Diffusion coefficient of an exclusion process with longer or concerted jumps

Each site of an infinite chain is empty (0) or holds a particle (1). Strings of adjacent sites change at these rates:
0101 ⇌ 0011: 1 both ways
1100 ⇌ 1010: 1 both ways
1000 ⇌ 0001: 2 both ways
In equilibrium the sites are independent, and 0, 1 have probabilities 2/3, 1/3. Particles are conserved, so there is no gap: if nothing else is conserved, hydrodynamics predicts that a wave of small wave number k relaxes at the rate Dk². Bound the Green–Kubo coefficient D.

Bounds are rounded outwards (lower ones down, upper ones up). Percentages come from the printed bounds, and the one after “at least” is rounded down.

The density is 1/3, and the particle number's variance per site is χ = 2/9. By the Varadhan–Spohn formula, Dχ is the infimum of ΣPc(d + δG)². The sum is over the forward moves, of probability P, rate c and particle displacement d, and δG is the change in any weighted count G of local patterns. G = 0 gives Dχ ≤ (4/81) + (4/81) + (8/81)(2)(9) = 152/81, so D ≤ 76/9.

Upper bounds. Let N count a pattern, with * for any site. Scaling one count optimally removes b²/A, where b = ΣPc·d·δG and A = ΣPc·δG². For G = N(1*11) − N(11*1), the flux Pc, in units of 1/59049, splits by (d, δG) as (1, −1): 2880, (1, 0): 2664, (1, 1): 288, (3, −2): 64, (3, −1): 1472, (3, 0): 8592, (3, 1): 1472, (3, 2): 64. The distinct gains from a pattern of up to 4 sites that contains no 0, alone or less its mirror image:
G | b | A | D ≤
N(1*11) | −16/729 | 448/6561 | 8.413
N(1*11) − N(11*1) | −32/729 | 736/6561 | 8.368

Lower bounds. Take other reversible rates a, of either sign, on the same moves, such that forward minus backward rates in a window equal h(window less its last site) − h(window less its first). Then ΣPa·δG = 0 for every G, and Cauchy–Schwarz gives Dχ ≥ (ΣPad)²/Σ(Pa²/c).
With each rule padded to 4 sites, take a = 1 for 1000→0001, and otherwise 0. Then h = [**1] + [*1*] − [*11] + [1**] − [1*1] − [11*] + [111], where brackets test a pattern. So Dχ ≥ (8/27)²/(4/81), and D ≥ 8.

Optimizing over all patterns, or all such rates, within a window:
sites | independent choices of a | D ≥ | D ≤ | seconds
2 | – | – | 8.445 | <0.01
3 | – | – | 8.445 | <0.01
4 | 1 | 8.000 | 8.368 | <0.01
5 | – | – | 8.362 | 0.02
6 | 2 | 8.026 | 8.359 | 0.07
7 | – | – | 8.347 | 0.3
8 | 5 | 8.250 | 8.346 | 1
10 | 14 | 8.309 | – | 1

So 8.309 ≤ D ≤ 8.346, a width of 0.44% of the upper bound. The uncorrelated estimate G = 0 is too high by at least 1.1%. With the same rates at other densities (a on 8 sites, G on 7):
density | bound from G = 0 | D ≥ | D ≤
1/19 | 16.26 | 16.24 | 16.26
1/7 | 13.47 | 13.41 | 13.45
3/5 | 3.360 | 3.134 | 3.209
9/11 | 0.8926 | 0.8065 | 0.8198